Bottom of the lowest band, from local energies, in a hexagonal lattice with plane group p6mm

A particle in the infinite continuum has H = −∇² + V, where

V = −1.5 C₁ − C₂
C₁ = cos x + cos y + cos(x − y)
C₂ = cos(2x − y) + cos(x − 2y) + cos(x + y)

The coordinates are the phases bᵢ·r of the cell's reciprocal basis, so ∇² = ∂x² + ∂x∂y + ∂y², with energies in units of ħ²b₁²/2m. Reciprocal vectors G = (h, j) have integer entries, and |G|² = h² + hj + j². Bound the least energy E₀, which is measured from V's mean.

Bounds are rounded outwards (lower ones down, upper ones up). Percentages come from the printed numbers.

Term by term, V ≥ v = −(1.5×3 + 1×3) = −7.5. To improve on E₀ ≥ −7.5, write H = (∇ + ∇S)†·(∇ + ∇S) + ε, with S real and periodic. Here ε = V + ∇²S − |∇S|² is the local energy of exp(−S). The first term is nonnegative and annihilates exp(−S), so min ε ≤ E₀ ≤ max ε (Barta).

Build S from C₁ and C₂. Each symmetrized wave C below has −∇²C = tC, so its coefficient in ∇Cᵢ·∇Cⱼ is that in CᵢCⱼ times (tᵢ + tⱼ − t)/2.

wave | t | size at most
C₁ | 1 | 3
C₂ | 3 | 3
C₃ = cos 2x + cos 2y + cos(2x − 2y) | 4 | 3
C₄ = cos(3x − 2y) + cos(3x − y) + cos(2x − 3y) + cos(2x + y) + cos(x − 3y) + cos(x + 2y) | 7 | 6
C₅ = cos 3x + cos 3y + cos(3x − 3y) | 9 | 3
C₆ = cos(4x − 2y) + cos(2x − 4y) + cos(2x + 2y) | 12 | 3

C₁² = 3/2 + C₁ + C₂ + (1/2) C₃, so |∇C₁|² = 3/2 + (1/2) C₁ − (1/2) C₂ − (1/2) C₃
C₁C₂ = C₁ + C₃ + (1/2) C₄, so ∇C₁·∇C₂ = (3/2) C₁ − (3/4) C₄
C₂² = 3/2 + C₂ + C₅ + (1/2) C₆, so |∇C₂|² = 9/2 + (3/2) C₂ − (3/2) C₅ − (3/2) C₆

For S = s₁C₁ + s₂C₂, ε has mean −1.5 s₁² − 4.5 s₂², and its terms include C₁ times −1.5 − s₁ − 0.5 s₁² − 3 s₁s₂ and C₂ times −1 − 3 s₂ + 0.5 s₁² − 1.5 s₂².

The coefficients −1.5 and −1/3 would make ∇²S cancel V. Tuned for a term-by-term estimate, S = −0.25 C₂ gives
ε = −0.28125 − 1.5 C₁ − 0.34375 C₂ + 0.09375 C₅ + 0.09375 C₆.
The waves add up to at most 6.094 in size, so E₀ ≥ −6.38.

Tuned for the true minimum, S = −1.3 C₁ + 0.06 C₂ gives
ε = −2.5512 − 0.811 C₁ − 0.3404 C₂ + 0.845 C₃ − 0.117 C₄ + 0.0054 C₅ + 0.0054 C₆.
Subdivision proves −4.184 ≤ ε ≤ 1.4 everywhere.

Since min ε is concave in S, it can be maximized numerically, and then proved by subdivision. The listed waves join S in order of their terms' sizes in the last ε above. The shortfall is measured from the upper end of −4.13701 ≤ E₀ ≤ −4.13700, which Ritz's method and a Schur complement give in 528 fully symmetric functions (the ground state is positive, so it has that symmetry).

waves in S | rounded coefficients of C₁, C₂ | E₀ ≥ | relative shortfall | time
C₁ and C₂ | −1.3, 0.06 | −4.1596 | 0.55% | 50 ms
+ C₃, C₄ | −1.4, 0.05 | −4.1412 | 0.10% | 0.2 s
+ C₅, C₆ | −1.4, 0.07 | −4.1385 | 0.036% | 0.7 s

Add one wave to C₁ and C₂ and optimize again. C₃ with a rounded coefficient of 0.037 gives E₀ ≥ −4.1551 (removing 20% of the shortfall), C₄ with −0.0017 gives −4.1555 (18%), C₅ with −0.0011 gives −4.1583 (5.8%) and C₆ with −0.00072 gives −4.1541 (24%).

Second-order perturbation theory gives −1.5²×(3/2)/1 − 1²×(3/2)/3 ≈ −3.875, which is provably too high, by about 6.3% of |E₀|.